The quadrupole moment Θ_xx of quinoline from energy bounds alone

Quinoline, C₉H₇N, has the SMILES c1ccc2ncccc2c1, whose order numbers its heavy atoms. It is held planar, with these (y, z) in Å: C1 (0.55, −2.35), C2 (−0.87, −2.32), C3 (−1.54, −1.12), C4 (−0.83, 0.11), N5 (−1.53, 1.28), C6 (−0.85, 2.41), C7 (0.56, 2.49), C8 (1.29, 1.32), C9 (0.61, 0.08), C10 (1.27, −1.18). Hydrogens lie on the outer bisectors, with C–H = 1.09 Å. Ĥ is the Coulomb Hamiltonian of 6 of its 10 valence π electrons (62 electrons in all are frozen) in 8 orbitals: π₃² π₄² π₅² of Hartree–Fock (RHF) in 6-31G, and the 5 virtual π combinations closest to the STO-3G space. Its rounded integrals define a finite-basis problem, not the continuum one. Energies are in mEh, with totals counted from E(RHF) = −399.192 Eh. The Fock levels are π₃ −413 (27% on C8), π₄ −329, π₅ −308, π₆ 149 (22% on C8), π₇ 197 (22% on C4), π₈ 274, π₉ 360 and π₁₀ 488. Percentages are uncertified weights of orbitals on atoms and, below, of vectors in excitations i → a of the RHF determinant (only the largest are listed).

ψ is the lowest of 1176 ¹A′ states (in Cs), and A is the quadrupole moment Θ_xx, ½Σq(3x² − r²) over all charges q, about the centre of nuclear charge (in ea₀²). Operators are projected on these states. Enclose ⟨A⟩ in ψ from the concavity of the lowest energy of Ĥ + λA, using a sharp floor under the second level and these trial states, found anew at each λ in fixed orbitals: configuration interaction truncated by excitation rank. Bounds are rounded outwards. Widths are taken from the printed bounds; other table entries, intermediate steps and diagnostics use unrounded values.

As exceptions, the worked example's bounds on ⟨A⟩, its δ, each λ* and ratios quoted in the text come from the printed numbers. The Ritz bound U is rounded up, and Temple's L down.

Shell by shell, RHF gives −41.564 (nuclei and frozen electrons) + 2×4.609 (π₃) + 2×5.704 (π₄) + 2×6.277 (π₅) ≈ −8.38. A's spectrum lies between A₋ = −26.2 and A₊ = 17.4. With ψ as a trial state, the lowest ¹A′ level of Ĥ + λ(A + 8.4) obeys E₀(λ) ≤ E₀(0) + λ(⟨A⟩ + 8.4). So ⟨A⟩ is enclosed by a Ritz bound U ≥ E₀(0) and Temple's L = E − σ²/(β − E) ≤ E₀(±λ), where E and σ are a trial state's mean energy and spread. β is the second level (at λ = 0, 50% π₄ → π₆) rounded down, and is proved by an untimed Cholesky factorization after lifting the lowest state. λ is in mEh per ea₀².

CISDT (466 functions) has U = −55.5. At λ = 10, L = −62.01 − 54.666²/(193 + 62.01) ≈ −73.8, so ⟨A⟩ ≥ −8.4 + (−73.8 + 55.5)/10 ≈ −10.3. At λ = −10, L = −64.08 − 55.862²/(178 + 64.08) ≈ −77.0, so ⟨A⟩ ≤ −8.4 + (−55.5 + 77.0)/10 ≈ −6.2.
λ | E | σ | β | L | ⟨A⟩
−50 | −256.7 | 54.5 | −34 | −270.1 | ≤ −4.1
−20 | −88.2 | 52.4 | 149 | −99.8 | ≤ −6.1
−10 | −64.1 | 55.9 | 178 | −77.0 | ≤ −6.2
−5 | −57.9 | 56.8 | 187 | −71.1 | ≤ −5.2
−2 | −56.0 | 57.0 | 191 | −69.2 | ≤ −1.5
0 | −55.5 | 57.0 | 192 | −68.7 | –
2 | −55.6 | 56.8 | 193 | −68.7 | ≥ −15.0
5 | −56.9 | 56.2 | 194 | −69.6 | ≥ −11.3
10 | −62.0 | 54.7 | 193 | −73.8 | ≥ −10.3
20 | −82.8 | 49.8 | 179 | −92.4 | ≥ −10.3
50 | −224.3 | 41.1 | 53 | −230.5 | ≥ −11.9

Summed over excited states, the uncertified curvature −E₀″(0) is χ = 2×2.14²/429 (22% π₄ → π₉) + 2×4.07²/459 (29% π₃ → π₇) + 2×2.47²/464 (20% π₅ → π₁₀) + 2×1.50²/580 (22% π₄² → π₇²) + … ≈ 0.148. If the uncertainty δ = U − L(0) = 13.2 and χ stayed constant, ±λ would give a width of 2δ/λ + χλ, which is least, 4.0, at λ* = √(26.4/0.148) ≈ 13. Of the actual 4.1, rounding aside, about 52% comes from the errors of L, 37% from curvature and the rest from the error of U.

For each trial space, trying round λ in a range set by λ*, the excitation gap and A's spread, and with the width in units of 0.0854, the distance from RHF's −8.3849 to the uncertified true −8.2995:
trial | dimension | ms each | δ | λ* | best λ tried | lower | upper | width
RHF | 1 | <0.1 | 250 | 58 | ±20 | A₋ | 15 | 480
CISD | 136 | 1 | 20 | 16 | 20, −10 | −11.1 | −5.1 | 70
CISDT | 466 | 12 | 13 | 13 | ±10 | −10.3 | −6.2 | 48
CISDTQ | 901 | 79 | 0.45 | 2.5 | ±2 | −8.67 | −7.92 | 8.8
CISDTQ5 | 1126 | 140 | 0.16 | 1.5 | ±2 | −8.53 | −8.06 | 5.5

From CISDT to CISDTQ5, δ shrinks 81-fold and the width 8.7-fold. Every interval contains the RHF value, −8.385, so the direction of the correlation shift is not decided. ⟨A⟩ is negative, as CISD is the first to prove. Of the uncertified shift, 0.085, changes of occupation (chiefly π₃ −0.041, π₄ −0.048, π₅ −0.062, π₆ +0.060 and π₇ +0.043) supply 0.135. The other −0.050 is off-diagonal, A_pq times the density matrix, with its largest terms from π₅–π₉ (2×2.21×(−0.00869) ≈ −0.038), π₇–π₁₀ (2×4.02×(−0.00179) ≈ −0.014) and π₄–π₈ (2×2.95×0.00223 ≈ 0.013).